Energy bounds for the spin-½ XXZ chain with bonds from the substitution A → AABB, B → A

An infinite chain has spins Sₙ of length ½ (ħ = 1). A bond of type A adds SˣₙSˣₙ₊₁ + SʸₙSʸₙ₊₁ + 0.5 SᶻₙSᶻₙ₊₁ to H, and one of type B adds −2 (SˣₙSˣₙ₊₁ + SʸₙSʸₙ₊₁) − SᶻₙSᶻₙ₊₁. The letters are those of the infinite word that A → AABB, B → A generates. Bound the ground-state energy per site, e.

Bounds are rounded outwards (lower ones down, upper ones up). Gaps come from the printed bounds.

The word begins AABBAABBAAAABBAABBAAAABB. The letter counts transform by [[2, 1], [2, 0]], with leading eigenvalue 1 + √3, so A and B have frequencies √3/3 and (3 − √3)/3. Counting longer words in the substituted ones gives theirs likewise. Share each term equally among the windows of three spins that hold it. H is the sum of the windows' operators, so e is at least the mean of their lowest levels.

bonds | frequency | operator | lowest level
AA | (−1 + √3)/2 | 0.5 (Sˣ₁Sˣ₂ + Sʸ₁Sʸ₂) + 0.25 Sᶻ₁Sᶻ₂ + 0.5 (Sˣ₂Sˣ₃ + Sʸ₂Sʸ₃) + 0.25 Sᶻ₂Sᶻ₃ | −(1 + √33)/16 ≈ −0.4215
AB | (3 − √3)/6 | 0.5 (Sˣ₁Sˣ₂ + Sʸ₁Sʸ₂) + 0.25 Sᶻ₁Sᶻ₂ − (Sˣ₂Sˣ₃ + Sʸ₂Sʸ₃) − 0.5 Sᶻ₂Sᶻ₃ | −0.5005
BA | (3 − √3)/6 | −(Sˣ₁Sˣ₂ + Sʸ₁Sʸ₂) − 0.5 Sᶻ₁Sᶻ₂ + 0.5 (Sˣ₂Sˣ₃ + Sʸ₂Sʸ₃) + 0.25 Sᶻ₂Sᶻ₃ | −0.5005
BB | (3 − √3)/6 | −(Sˣ₁Sˣ₂ + Sʸ₁Sʸ₂) − 0.5 Sᶻ₁Sᶻ₂ − (Sˣ₂Sˣ₃ + Sʸ₂Sʸ₃) − 0.5 Sᶻ₂Sᶻ₃ | (1 − √33)/8 ≈ −0.5931

So e ≥ −0.4912.

From above, cut the chain into blocks in symmetrized ground states, so that cut bonds average to zero. For example, open blocks have ground energies −0.625 for A, −0.750 for B, −1.356 for AAA, −1.492 for AAB and −1.656 for ABB. Optimized cuts give e ≤ −0.338 for blocks of up to 2 spins, −0.398 for 4, −0.408 for 6, −0.418 for 8, −0.424 for 10, −0.427 for 12 and −0.430 for 14. With up to six, the main blocks are BBA (54% of the spins) and AABBA (46%). After 7 substitutions A and B become blocks of 1552 and 568 spins that tile the chain with the frequencies of A and B. On them, matrix-product states of bond dimension 16 have energies of at most −688.23 and −251.80, so the mean energy over the mean length gives e ≤ −0.443.

In the optimized lower bounds below, each window may pass to the next any operator on their common spins, which can beat the shares printed above. A gap is the distance to −0.443, as a fraction of |e| ≈ 0.443.

spins | words | equal shares | gap | optimized | gap | time
3 | 4 | −0.4912 | 11% | −0.4912 | 11% | 0.09 s
4 | 5 | −0.514 | 16% | −0.488 | 10% | 0.2 s
5 | 7 | −0.475 | 7.2% | −0.463 | 4.5% | 0.5 s
6 | 8 | −0.484 | 9.3% | −0.462 | 4.3% | 0.9 s
7 | 9 | −0.467 | 5.4% | −0.454 | 2.5% | 11 s

Hence −0.454 ≤ e ≤ −0.443. The lower bound comes from the optimized windows of seven spins in this table, by a separate certificate that is not printed.